Casimir bounds for Mn₉ as a triangulated polyhedron with 9 vertices

All 9 sites are Mn²⁺ (s = 5/2). H = Σ J Sᵢ·Sⱼ over 21 bonds (model values, cm⁻¹):
J = 6 on the path 1–2–…–9, 1–3, 1–4, 1–5, 2–5, 2–6, 3–6, 4–6, 4–7, 4–8, 5–8, 5–9, 6–9, 7–9
Bound E₀, the lowest of its 1.0×10⁷ energies, by splitting H into solvable pieces.

Bounds are rounded outwards (lower ones down, upper ones up). Gaps, the slack and its shares come from the printed numbers.

If H is a sum of pieces, E₀ is at least the sum of their lowest eigenvalues. S(A) sums the spins on the sites A, so S(A)² = Σ s(s+1) + 2Σ Sᵢ·Sⱼ. Two such spins of sizes a and b, coupled to c (written a ⊗ b → c), have S(A)·S(B) = [c(c+1) − a(a+1) − b(b+1)]/2. Images are under the 12 symmetries generated by (2 3)(4 5)(7 9), (1 2 3)(4 5 6)(7 8 9) and (1 7)(2 9)(3 8)(5 6).

Minimizing each bond, E₀ ≥ −21×6×(5/2)×(5/2 + 1) = −1102.5. That would need S₄·S(1,3,5,6,7,8) = −6×8.75 = −52.5, below its minimum −40.

A star is a site with some of its neighbours. A linear program shares the couplings among stars:
  3 S₄·S(1,3,5,6,7,8) ≥ −3×(5/2)×(15 + 1) = −120; likewise S₅·S(1,2,4,6,8,9) and S₆·S(2,3,4,5,7,9)
  3 S₁·S(2,3,4,5) ≥ −3×(5/2)×(10 + 1) = −82.5 [6 images]
Pairs in several pieces get their full J: 2×3 = 6 on 1–2, 1–4, 4–5 (and pairs equivalent by symmetry). So E₀ ≥ −3×120 − 6×82.5 = −855. No weights do better: ⟨Sᵢ·Sⱼ⟩ = −6.875 on 1–2, 1–3, 1–4, 1–5, 2–3, 2–5, 2–6, 3–4, 3–6, 4–7, 4–8, 5–8, 5–9, 6–7, 6–9, 7–8, 7–9, 8–9; −6.25 on 4–5, 4–6, 5–6 obeys all such inequalities at this energy. But it makes S(1,2,3)² = 26.25 + 2×(−3×6.875) = −15, below its minimum 0.75.

Adding triangles:
  3 S(1,2,5)² ≥ 3×(1/2)×(3/2) = 2.25; likewise S(1,3,4)², S(2,3,6)², S(4,7,8)², S(5,8,9)² and S(6,7,9)²
  3 S(4,5,6)² ≥ 3×(1/2)×(3/2) = 2.25
Subtract the squares' s(s+1) terms, 63×8.75 = 551.25. So E₀ ≥ 6×2.25 + 2.25 − 551.25 = −535.5. Bicliques such as S(1,6)·S(2,3,4,5) gain nothing.

S(A)², S(B)² and S(A)·S(B) commute, so mixed pieces are solvable too, bonded or not:
  1.05 S(1…9)² ≥ 1.05×(1/2)×(3/2) = 0.7875
  1.9 S₄·S(1,3,5,6,7,8) + 0.3 S(1,3,5,6,7,8)² is least at 5/2 ⊗ 7 → 9/2: 1.9×(−20) + 0.3×56 = −21.2 [3 images]
  −1.35 S₁·S(6,7,8,9) + 0.55 S(6,7,8,9)² is least at 5/2 ⊗ 3 → 11/2: −1.35×7.5 + 0.55×12 = −3.525 [6 images]
  −0.4 S₄·S(2,5,6,9) + 0.15 S(2,5,6,9)² is least at 5/2 ⊗ 3 → 11/2: −0.4×7.5 + 0.15×12 = −1.2 [3 images]
  −2.65 S₁·S₆ ≥ −2.65×(5/2)×(5/2) = −16.5625; likewise S₂·S₄, S₃·S₅, S₄·S₉, S₅·S₇ and S₆·S₈
  −0.9 S₁·S₈ ≥ −0.9×(5/2)×(5/2) = −5.625; likewise S₂·S₉ and S₃·S₇
Pairs in several pieces get their full J: 2.1 + 3×1.1 + 0.6 = 6 on 1–2; 2.1 + 1.9 + 1.1 + 0.6 + 0.3 = 6 on 1–4; 2.1 + 1.1 + 2×0.6 − 0.4 − 1.35 − 2.65 = 0 on 1–6; 2.1 + 0.6 − 2×1.35 = 0 on 1–7; 2.1 + 2×0.6 + 0.3 − 0.9 − 2×1.35 = 0 on 1–8; 2.1 + 2×1.9 + 0.6 + 0.3 − 2×0.4 = 6 on 4–5 (and pairs equivalent by symmetry). Subtract the squares' s(s+1) terms, 29.85×8.75 = 261.1875. So E₀ ≥ 0.7875 − 3×21.2 − 6×3.525 − 3×1.2 − 6×16.5625 − 3×5.625 − 261.1875 = −465.

Any state's mean energy bounds E₀ from above. A collinear state with 3, 5, 7 down frustrates 1–2, 1–4, 2–6, 4–6, 4–8, 6–9, 8–9 and gives −14×37.5 + 7×37.5 = −262.5. In a coupled state Sᵢ acts as gᵢS(A) (projection theorem), with g = 1 at first. Joining A to B adds the energy K times the product S(A)·S(B), where K = Σ J gᵢgⱼ over the bonds between them:
  Align S(1,6,8) to 15/2: g = 1/3.
  Align S(2,4,9) to 15/2: g = 1/3.
  Align S(3,5,7) to 15/2: g = 1/3.
  S(1,6,8) with S(3,5,7), 15/2 ⊗ 15/2 → 8: product (72 − 63.75 − 63.75)/2 = −27.75, K = 7×6×(1/3)×(1/3) = 14/3, energy −129.5; g scales by 1/2 and 1/2.
  S(1,3,5,6,7,8) with S(2,4,9), 8 ⊗ 15/2 → 1/2: product (0.75 − 72 − 63.75)/2 = −67.5, K = 14×6×(1/6)×(1/3) = 14/3, energy −315.
So E₀ ≤ −129.5 − 315 = −444.5, with S = 1/2.

method | certified E₀ | relative gap to −451.73
21 bonds | ≥ −1102.50 | 144%
+ 237 stars | ≥ −855.00 | 89%
+ 15 triangles | ≥ −535.50 | 19%
+ 66 bicliques | ≥ −535.50 | 19%
22 pieces as above | ≥ −465.00 | 2.9%
best mixed pieces found (<0.1 s) | ≥ −464.69 | 2.9%
SDP, ⟨O†O⟩ ≥ 0 for O linear in the spins (6 moments, <0.1 s) | ≥ −551.26 | 22%
SDP, O quadratic (80 moments, <0.1 s) | ≥ −455.47 | 0.83%
collinear | ≤ −262.50 | 42%
coupled | ≤ −444.50 | 1.6%
matrix-product state (80 multiplets kept, S = 1/2, 2 s) | ≤ −451.73 | 0

Uncertified ⟨Sᵢ·Sⱼ⟩, averaged over images, in the matrix-product state (coupled state in brackets): −3.77 (−3.53) on 1–2, −3.54 (−3.53) on 1–4, −3.41 (−3.53) on 4–5. The last split's slack, −451.73 + 465 = 13.27, divides among its pieces by how far their means in that state (from unrounded correlations) exceed their minima:
piece | mean | minimum | share with images
−1.35 S₁·S(6,7,8,9) + 0.55 S(6,7,8,9)² | −2.28 | −3.525 | 56%
−0.4 S₄·S(2,5,6,9) + 0.15 S(2,5,6,9)² | −0.44 | −1.2 | 17%
−2.65 S₁·S₆ | −16.24 | −16.5625 | 15%
−0.9 S₁·S₈ | −5.27 | −5.625 | 8%
1.9 S₄·S(1,3,5,6,7,8) + 0.3 S(1,3,5,6,7,8)² | −21.03 | −21.2 | 4%
1.05 S(1…9)² | 0.7875 | 0.7875 | 0%